Stability against breakup of a biexciton with hole masses 2 and 1 and electron masses 3 and 1 in a plane

Four point charges move in a continuous plane, with H = Σ pᵢ²/2mᵢ + Σᵢ<ⱼ qᵢqⱼ/rᵢⱼ and ħ = 1. Particles 1 to 4 have charges −1, +1, +1, −1 and masses 3, 2, 1, 1. E is the bottom of the spectrum, at zero total momentum. Labels such as 12 name groups of particles. Is there a bound state, and by how much?

All bounds are rounded outwards (lower ones down, upper ones up), with T and the required −V rounded up. Percentages come from the printed numbers and, except the first trial function's, are rounded down.

By the HVZ theorem the continuum starts at the lowest breakup into two fragments. A trial energy proves binding only against lower bounds on those. A fragment with no attraction counts as 0, and a pair with attraction −g/r and ν = 1/mᵢ + 1/mⱼ has −2g²/ν. Triples are bounded below by a verified local energy (Barta) or by their pairs. Upper bounds come from Gaussians or from their own breakups. Rounded outwards:
12: g = 1, ν = 5/6, energy −2.4
13: g = 1, ν = 4/3, energy −1.5
24: g = 1, ν = 1.5, energy [−1.3334, −1.3333]
34: g = 1, ν = 2, energy −1
123: [−2.4188, −2.4090], at least 0.37% below its pair 12
124: [−2.4128, −2.4032], at least 0.13% below its pair 12
134: [−1.5285, −1.5201], at least 1.3% below its pair 13
234: [−1.3772, −1.3697], at least 2.7% below its pair 24

The breakups are:
fragments | their charges | energy
12 + 34 | 0, 0 | −3.4
13 + 24 | 0, 0 | [−2.8334, −2.8333]
123 + 4 | +1, −1 | [−2.4188, −2.4090]
124 + 3 | −1, +1 | [−2.4128, −2.4032]
134 + 2 | −1, +1 | [−1.5285, −1.5201]
234 + 1 | +1, −1 | [−1.3772, −1.3697]
14 + 23 | −2, +2 | 0
The lowest is 12 + 34.

A first trial function is exp(−Σ aᵢⱼrᵢⱼ²), with a₁₂ = 2.3, a₁₃ = 0.0060, a₂₄ = 0.0047, a₃₄ = 0.39 and the rest zero. Its kinetic energy is Σaν ≈ (2.3 × 5/6 + 0.0060 × 4/3 + 0.0047 × 1.5 + 0.39 × 2) ≈ 2.71. Each ⟨1/r⟩ is √(2π/Ω), where Ω is the pair's resistance in a network of conductances aᵢⱼ: Ω₁₂ = 0.4343, Ω₁₃ = 94.03, Ω₁₄ = 94.34, Ω₂₃ = 94.09, Ω₂₄ = 94.39, Ω₃₄ = 2.547. The potential energy is −3.804 − 0.2585 + 0.2581 + 0.2584 − 0.2580 − 1.571 ≈ −5.38. The total, about −2.67, is 21% short of −3.4000.

Sums of such Gaussians, with every aᵢⱼ locally optimized as a random search adds terms, under a growing cap on their widths, give in ball arithmetic the upper bounds U. Margins are relative, and rounded down.
Gaussians | U | margin below −3.4000 | seconds
1 | −2.66 | −21.8% | 0.1
3 | −3.21 | −5.59% | 0.4
8 | −3.36 | −1.18% | 1
20 | −3.4596 | 1.75% | 2.0
60 | −3.4981 | 2.88% | 4.5
200 | −3.5028 | 3.02% | 14
With one Gaussian, this search didn't improve on the function above.

U first passes −3.4000 with 20 Gaussians. The system is bound, by at least 0.102. A separate splitting of H into triples gives E ≥ −4.099, so the binding energy is at most 0.699.

In the last trial state (⟨1/r⟩ is rounded so as to raise the energy, and ⟨r⟩ is uncertified):
pairs | qᵢqⱼ | ⟨1/r⟩ | ⟨r⟩ | ⟨r⟩ of the pair alone
12 | −1 | 4.2885 | 0.497 | 0.417
13 | −1 | 1.5981 | 1.39 | 0.667
14 | +1 | 1.1257 | 1.49 | –
23 | +1 | 1.1440 | 1.49 | –
24 | −1 | 1.4877 | 1.43 | 0.750
34 | −1 | 1.9009 | 1.03 | 1.00
Its potential energy is thus V ≤ −7.0055, and its kinetic energy is found to be T ≤ 2.6568/m₁ + 2.5632/m₂ + 0.69312/m₃ + 0.64262/m₄. For other masses the same state, best dilated, gives E ≤ −V²/(4T). That proves binding if it's below each breakup whose fragments don't have opposite charges, since a 1/r tail binds any that do. For example:
change | T | E ≤ | those breakups ≥ | verdict
m₁ × 0.8 | 3.7244 | −3.294 | −3.182 (12 + 34) | bound
m₁ × 1.25 | 3.3259 | −3.689 | −3.609 (12 + 34) | bound
m₂ × 0.8 | 3.8234 | −3.208 | −3.087 (12 + 34) | bound
m₂ × 1.25 | 3.2467 | −3.778 | −3.728 (12 + 34) | bound
m₃ × 0.8 | 3.6763 | −3.337 | −3.289 (12 + 34) | bound
m₃ × 1.25 | 3.3644 | −3.646 | −3.512 (12 + 34) | bound
m₄ × 0.8 | 3.6636 | −3.348 | −3.289 (12 + 34) | bound
m₄ × 1.25 | 3.3745 | −3.635 | −3.512 (12 + 34) | bound
At the original masses it's enough that −V ≥ 6.9023 > √(4 × 3.5030 × 3.4000). The repulsions add up to at most 2.270 and can only raise thresholds, so they could all be 4.5% stronger.